Effective mass along ∇x from the ground state's density, in a simple cubic lattice with space group P2₁3

In the infinite continuum, H = −∇² + (∇²√ρ)/√ρ has ground state √ρ, where

ρ = 1 − 0.15 C₁ − 0.35 C₂
C₁ = sin(x + y) + sin(x − y) + cyclic
C₂ = cos x cos y cos z

For small k along ∇x the lowest band is φ|k|². Bound φ = m/m*, which is also a mean-field condensate's superfluid fraction at this density. “+ cyclic” adds the two images, under x → y → z → x, of all the terms before it in its sum.

Bounds are rounded outwards (lower ones down, upper ones up). Percentages come from the printed numbers.

For periodic u, the state √ρ exp(iκ(x + u)) has energy κ²J, where J = ⟨ρ|∇(x + u)|²⟩ is a mean over the cell. The best u is exact to order κ², so φ = min J. Subdividing the cell proves 0.38 ≤ ρ ≤ 1.62, so φ ≥ 0.38. By Cauchy–Schwarz, any conserved current also gives a lower bound. A uniform one gives φ ≥ 1/⟨1/ρ⟩ ≥ 0.90, and straight streamlines (Leggett) the mean of each line's harmonic mean, φ ≥ 0.93. At fixed x, ρ averages to 1, so no u(x) improves on φ ≤ 1.

Any u has a residual r = ∇·ρ∇(x + u), and correcting it would lower J by exactly ⟨r (−∇·ρ∇)⁻¹ r⟩. Replacing ρ there by its extremes puts the minimum between J − R/0.38 and J − R/1.62, where R = ⟨r (−∇²)⁻¹ r⟩. These 18 waves are needed, with −∇²f = tf:

wave | t | mean square
f₁ = cos x cos y | 2 | 1/4
f₂ = sin x sin z | 2 | 1/4
f₃ = sin x cos y cos z | 3 | 1/8
f₄ = cos z | 1 | 1/2
f₅ = cos y sin z | 2 | 1/4
f₆ = sin 2x | 4 | 1/2
f₇ = cos 2x cos z | 5 | 1/4
f₈ = sin x sin 2y | 5 | 1/4
f₉ = cos 2y cos z | 5 | 1/4
f₁₀ = cos 2x cos y sin z | 6 | 1/8
f₁₁ = cos x sin 2y cos z | 6 | 1/8
f₁₂ = sin x sin y sin 2z | 6 | 1/8
f₁₃ = sin 2x cos 2y | 8 | 1/4
f₁₄ = sin 2x cos 2z | 8 | 1/4
f₁₅ = cos 2x cos 2y cos z | 9 | 1/8
f₁₆ = sin 2x cos y sin 2z | 9 | 1/8
f₁₇ = sin x sin 2y cos 2z | 9 | 1/8
f₁₈ = sin 2x cos 2y cos 2z | 12 | 1/8

∇x·∇C₁ = 2 f₁ − 2 f₂ and ∇x·∇C₂ = −f₃. So u = 0 has r = −0.3 f₁ + 0.3 f₂ + 0.35 f₃ and R = 0.3²×(1/4)/2 + 0.3²×(1/4)/2 + 0.35²×(1/8)/3 ≈ 0.027604, giving 0.927 ≤ φ ≤ 0.983, which gains nothing from below. Next vary u in f₁, f₂ and f₃.

−∇·(C₁∇f₁) = f₅ + f₆ + 3 f₁₀ + 3 f₁₁ + 2 f₁₃
−∇·(C₂∇f₁) = (1/2) f₇ + (1/2) f₉ + f₁₅
−∇·(C₁∇f₂) = f₅ + f₆ − 3 f₁₀ + 3 f₁₂ − 2 f₁₄
−∇·(C₂∇f₂) = f₁₆
−∇·(C₁∇f₃) = (1/2) f₄ − (3/2) f₇ + (3/2) f₈ + (3/2) f₉ − (5/2) f₁₅ + (5/2) f₁₆ + (5/2) f₁₇
−∇·(C₂∇f₃) = (1/4) f₆ + (1/2) f₁₃ + (1/2) f₁₄ + (3/4) f₁₈

With coefficients c₁, c₂ and c₃, J = 1 + 0.15 c₁ − 0.15 c₂ − 0.0875 c₃ + 0.5 c₁² + 0.5 c₂² + 0.375 c₃². Near its minimum, u = −0.15 f₁ + 0.15 f₂ + 0.12 f₃ has J ≈ 0.97240 and
r = −0.01 f₃ + 0.009 f₄ + 0.0105 f₆ − 0.05325 f₇ + 0.027 f₈ + 0.00075 f₉ − 0.135 f₁₀ − 0.0675 f₁₁ + 0.0675 f₁₂ − 0.024 f₁₃ − 0.024 f₁₄ − 0.0975 f₁₅ + 0.0975 f₁₆ + 0.045 f₁₇ + 0.0315 f₁₈.
Then R ≈ 0.001145 (its largest parts being 33% from f₁₀, 12% from f₇ and 12% from f₁₅), so 0.9693 ≤ φ ≤ 0.9717. The best u has the symmetry of ∇x·∇ρ, and all such waves up to a cutoff give:

symmetrized waves in u | J ≤ | φ ≥ | φ ≤ | width/(1 − φ) | time
7 with t ≤ 3 | 0.9724 | 0.9694 | 0.9717 | 8.0% | 5 ms
20 with t ≤ 6 | 0.97158 | 0.97056 | 0.97134 | 2.7% | 1 ms
45 with t ≤ 12 | 0.971190 | 0.971084 | 0.971165 | 0.28% | 1 ms
109 with t ≤ 21 | 0.9711470 | 0.9711392 | 0.9711452 | 0.021% | 6 ms
255 with t ≤ 38 | 0.97114358 | 0.97114336 | 0.97114353 | 0.00059% | 10 ms

So 1.02971390 ≤ m*/m ≤ 1.02971409. Second order in ρ − 1 gives 1 − 0.027604, which is provably too high, by about 4.3% of 1 − φ.

Changing the modulation gives:

ρ | second order | certified φ
1 − 0.075 C₁ − 0.175 C₂ | 0.9931 | [0.9930, 0.9931]
1 − 0.35 C₂ | 0.9949 | [0.9948, 0.9949]
1 − 0.15 C₁ | 0.9775 | [0.9767, 0.9768]